Proving the ground-state spin of a dimer of face-sharing t₂g ions with five electrons as the hopping varies

The cluster has six orbitals and five electrons, with model parameters in eV:
- ions A and B: orbitals a, e and e′ at ε = 0, with a raised by 1; U = 3, J = 0.7
Each atom has Σ εᵢnᵢ + U Σ nᵢ↑nᵢ↓, plus Kanamori's (U − 5J/2)nᵢnⱼ − 2J Sᵢ·Sⱼ + J(c†ᵢ↑c†ᵢ↓cⱼ↓cⱼ↑ + h.c.) for each pair of its orbitals. The hopping −t Σσ (c†ᵢσ cⱼσ + h.c.) has t = 1 for A(a)–B(a); t = −0.25 for A(e)–B(e) and A(e′)–B(e′).

Let H(λ) be this Hamiltonian with every hopping multiplied by λ. E(S) is the finite model's lowest energy with five electrons and total spin S. Which spin is lowest at each point of 1.2 ≤ λ ≤ 2.4?

Lower bounds are rounded down (after a tiny safety margin that can shift even round values), intervals where the spin is proved are rounded inwards, and those that contain a crossing outwards. Percentages come from the printed intervals.

Values on a grid prove nothing in between, but each E is a minimum of functions linear in λ, and so is concave. It therefore lies above the chord through any two lower bounds, between their points, and below the straight line ⟨H(λ)⟩ of any one trial state, whose slope is that state's hopping energy per unit λ. The lower bounds below come from verified Cholesky factorizations (the numbers of multiplets are 210 for S = 1/2, 84 for S = 3/2 and six for S = 5/2; 0.2 s in all), and the lines from the lowest state at each point, rounded upwards.

λ | E(1/2) ≥ | line above E(1/2) | E(3/2) ≥ | line above E(3/2) | E(5/2) ≥ | line above E(5/2)
1.2 | 3.6621 | 4.9769 − 1.0956λ | 3.5002 | 4.7981 − 1.0815λ | 3.3999 | 4.6001 − 0.9999λ
1.9 | 2.8132 | 5.318 − 1.3182λ | 2.7026 | 4.9632 − 1.1897λ | 2.6999 | 4.6001 − 0.9999λ
2 | 2.6800 | 5.3705 − 1.3452λ | 2.5831 | 4.9871 − 1.2019λ | 2.5999 | 4.6001 − 0.9999λ
2.2 | 2.3869 | 7.3207 − 2.2426λ | 2.3403 | 5.0348 − 1.2247λ | 2.3999 | 4.6001 − 0.9999λ
2.4 | 1.9321 | 7.4598 − 2.3031λ | 2.0933 | 5.082 − 1.2452λ | 2.1999 | 4.6001 − 0.9999λ

The lines above E(3/2) from λ = 2 and 2.2 meet at λ ≈ 2.0921, at a height of 2.4726. The nearest rival chord, under E(5/2), is at 2.5078 there and clears both ends too, so S = 3/2 on that whole interval. Between λ = 1.9 and 2, the chord under E(3/2) minus the line 4.6001 − 0.9999λ above E(5/2) goes from 0.00231 to −0.0172, which gives S = 5/2 from 1.9 up to 1.9118. Between λ = 2.2 and 2.4, the chord under E(1/2) minus the line 5.0348 − 1.2247λ above E(3/2) goes from 0.04644 to −0.16342, which gives S = 3/2 from 2.2 up to 2.2442. Between λ = 2.4 and 2.2, the chord under E(3/2) minus the line 7.4598 − 2.3031λ above E(1/2) goes from 0.16094 to −0.05268, which gives S = 1/2 from 2.4 down to 2.250. The points were chosen one at a time, each near the middle of a long stretch that was still open. Using every interval's chords and the lines from its two ends, they decide this much:

point added | proved | share of the range left open
1.2 and 2.4 | S = 5/2 on (1.2, 1.77); S = 1/2 on (2.26, 2.4) | 41%
2 | S = 5/2 on (1.2, 1.88); S = 3/2 on (1.92, 2.14); S = 1/2 on (2.26, 2.4) | 13%
2.2 | S = 5/2 on (1.2, 1.882); S = 3/2 on (1.918, 2.244); S = 1/2 on (2.247, 2.4) | 3.3%
1.9 | S = 5/2 on (1.2, 1.9118); S = 3/2 on (1.9152, 2.2442); S = 1/2 on (2.2464, 2.4) | 0.47%

The sextet and the quartet cross somewhere in 1.9118 ≤ λ ≤ 1.9152. At λ = 1.9 their lines' slopes are −0.9999 and −1.1897, so raising λ favours the quartet. The quartet and the doublet cross somewhere in 2.2442 ≤ λ ≤ 2.2464. At λ = 2.2 their lines' slopes are −1.2247 and −2.2426, so raising λ favours the doublet.